Bounds on ground-state correlations in the t–J model on the chain of linked triangles at n = 5/6

Spin-½ electrons move on an infinite one-dimensional lattice with sites A, B and C in each cell, and the operators c are projected so that no site is doubly occupied. Each cell's bonds, with the far end's cell offset in brackets, are of three types:
  α (in triangles): A–B, B–C, with t = 1, J = 1.5
  β (in triangles): A–C, with t = 1, J = 1.5
  γ (links): C–A(1), with t = 0.5, J = 0.38
Coordination numbers are 3 for A and C, and 2 for B.

  H = Σ_bonds [−t T_ij + J(S_i·S_j − (1/4) n_i n_j)],

with T_ij = Σ_σ (c†_iσ c_jσ + h.c.), n_i = n_i↑ + n_i↓ and S_i the spin at i. There are n = 5/6 electrons per site, or 5/2 per cell, and e is the ground-state energy per site. What can be proved about ⟨S(A0)·S(B0)⟩ and ⟨T(A0,C0)⟩ and about other local means, in any ground state averaged over the translations and point symmetries of H? Sites are named by position, so B1 is site B of cell 1.

Bounds and proved ranges are rounded outwards (lower ends down, upper ends up), and a tiny safety margin can shift even round values. Percentages and ratios come from the printed numbers.

Averaging also over spin rotations changes none of the means bounded here. The state's expectation values (moments) have the given density, and obey four more kinds of constraint. Minimizing and maximizing a mean over all symmetric moments that do so is a semidefinite program, whose dual certifies the range.

Positivity: ⟨O†O⟩ ≥ 0 for every O on one bond, and for all linear combinations of the following. Operators are taken from windows: those of radius 0 to 6, counted in bonds, around the site B0 hold 1, 3, 5, 9, 11, 15 and 17 sites. The largest supplies c_i. That of radius 2 supplies S_i; n_i; c†_i c_j; c_i c_j; ñ_i c_j; S_i c_j; S_i S_j; S_i c_l; ñ_i c_l. Here a pair i, j is a bond; l is two bonds from i; ñ_i = n_i − 2/3. Adjoints and all spin components are included. Positivity is also imposed for all O on the sites A0 B0 C0 A1. These involve 381 moments and give e ≥ −1.0488.

Energy: a ground state lies below every trial state. Uncorrelated sites, filled at random, have energy −61/216. A Fermi sea with one fixed spin direction on each site in a quadrupled cell (hardly any net spin, densities that differ by up to 0.47 on equivalent sites) gives e ≤ −0.6266. Matrix-product states of bond dimension 16, 40 and 100 give e ≤ −1.0218, −1.0224 and −1.0225. So the moments' energy is held below −1.0225.

Stationarity: ⟨[H, O]⟩ = 0 for every number-conserving O. A search among O of low degree gave nine independent equations with no new moments, raising the bound to −1.0478. An example follows. We write S_ij = ½ c†_i σ c_j + h.c. (σ being the Pauli matrices).
O = Σ_σ c†_iσ c_jσ − h.c., with i = B1, j = A1, gives after merging equivalent terms
  −2⟨n(A1)⟩ + 2⟨n(B1)⟩ + ⟨T(A1,B1)⟩ − ⟨T(A1,C1)⟩ + 0.5⟨T(C0,B1)⟩ − 0.5⟨n(A1) T(B1,C1)⟩ + 0.5⟨n(B1) T(A1,C1)⟩ + 2⟨S(A1)·S(B1,C1)⟩ − 2⟨S(B1)·S(A1,C1)⟩ + 0.095⟨n(C0) T(A1,B1)⟩ − 0.25⟨n(A1) T(C0,B1)⟩ − 0.38⟨S(C0)·S(A1,B1)⟩ + ⟨S(A1)·S(C0,B1)⟩ = 0.
From the best trial state's unrounded means these terms are about −1.65526, 1.68948, 0.32484, −0.33616, 0.00511, −0.16170, 0.16762, −0.48014, 0.50588, 0.02762, −0.00118, 0.00621 and −0.09233, with sum −0.00001. Without stationarity, the moments found at the lowest and highest ⟨S(A0)·S(B0)⟩ make it 0.36 and −0.17.

Stability: the state is a ground state of H − μN for some chemical potential μ, so ⟨O†[H − μN, O]⟩ ≥ 0. This is imposed for linear combinations of one-site operators from the window of radius 2. Since μ is unknown, they have to conserve N. For Hermitian O it is the sum rule ⟨[O, [H, O]]⟩ ≥ 0:
  O = n(A1) gives ⟨T(A1,B1)⟩ + ⟨T(A1,C1)⟩ + 0.5⟨T(C0,A1)⟩ ≥ 0;
  O = Sᶻ(A1) gives 0.25⟨T(A1,B1)⟩ − ⟨S(A1)·S(B1)⟩ + 0.25⟨T(A1,C1)⟩ − ⟨S(A1)·S(C1)⟩ + 0.125⟨T(C0,A1)⟩ − (19/75)⟨S(C0)·S(A1)⟩ ≥ 0.

The table has the proved ranges as constraints are added, and then as some are weakened again.
constraints | ⟨S(A0)·S(B0)⟩ | ⟨T(A0,C0)⟩ | seconds
single bonds and energy | −0.626 to −0.035 | −0.497 to 0.501 | <0.1
positivity and energy | −0.407 to −0.139 | 0.229 to 0.438 | 1
+ stationarity | −0.385 to −0.148 | 0.296 to 0.374 | 1
+ stability | −0.385 to −0.148 | 0.296 to 0.374 | 1
all four, with the mean-field ceiling −0.6266 | −0.418 to 0.059 | −0.198 to 0.501 | 1
no energy ceiling | −0.418 to 0.087 | −0.202 to 0.501 | 1
no energy ceiling and no stability | −0.438 to 0.209 | −0.501 to 0.501 | 1
For ⟨S(A0)·S(B0)⟩, stationarity narrows the range by 12%. With no ceiling it is 2.1 times as wide, and there stability cuts 22% of the range. For ⟨T(A0,C0)⟩, stationarity narrows the range by 63%. With no ceiling it is 9.0 times as wide, and there stability cuts 30% of the range.

With all constraints, the proved ranges are these, beside uncertified values.
mean | bonds apart | proved range | best trial state | mean field
⟨n(A0)⟩ | 0 | 0.813 to 0.836 | 0.828 | 0.847
⟨n(B0)⟩ | 0 | 0.828 to 0.874 | 0.845 | 0.806
⟨T(A0,C0)⟩ | 1 | 0.296 to 0.374 | 0.336 | 0.028
⟨T(C0,A1)⟩ | 1 | 0.072 to 0.373 | 0.212 | 0.242
⟨T(A0,B0)⟩ | 1 | 0.282 to 0.334 | 0.325 | 0.226
⟨T(B0,A1)⟩ | 2 | −0.300 to 0.209 | 0.010 | −0.138
⟨T(A0,A1)⟩ | 2 | −0.318 to 0.173 | −0.135 | −0.027
⟨S(A0)·S(B0)⟩ | 1 | −0.385 to −0.148 | −0.357 | −0.089
⟨S(C0)·S(A1)⟩ | 1 | −0.312 to 0.073 | −0.120 | −0.071
⟨S(A0)·S(C0)⟩ | 1 | −0.448 to 0.032 | −0.029 | −0.113
⟨S(A0)·S(A1)⟩ | 2 | −0.253 to 0.143 | −0.012 | −0.012
⟨S(B0)·S(A1)⟩ | 2 | −0.220 to 0.149 | 0.030 | 0.100
⟨n(A0) n(C0)⟩ | 1 | 0.626 to 0.673 | 0.656 | 0.694
⟨n(A0) n(B0)⟩ | 1 | 0.664 to 0.694 | 0.673 | 0.653
⟨n(C0) n(A1)⟩ | 1 | 0.626 to 0.730 | 0.672 | 0.694
⟨n(B0) n(A1)⟩ | 2 | 0.664 to 0.744 | 0.690 | 0.655

The sign of the spin correlation is antiferromagnetic for ⟨S(A0)·S(B0)⟩, and left open for ⟨S(C0)·S(A1)⟩, ⟨S(A0)·S(C0)⟩, ⟨S(A0)·S(A1)⟩ and ⟨S(B0)·S(A1)⟩. The ranges exclude the mean-field value of 8 of these means. The energy itself is known to 3.4% of the 0.7401 gained over the uncorrelated sites: −1.0478 ≤ e ≤ −1.0225.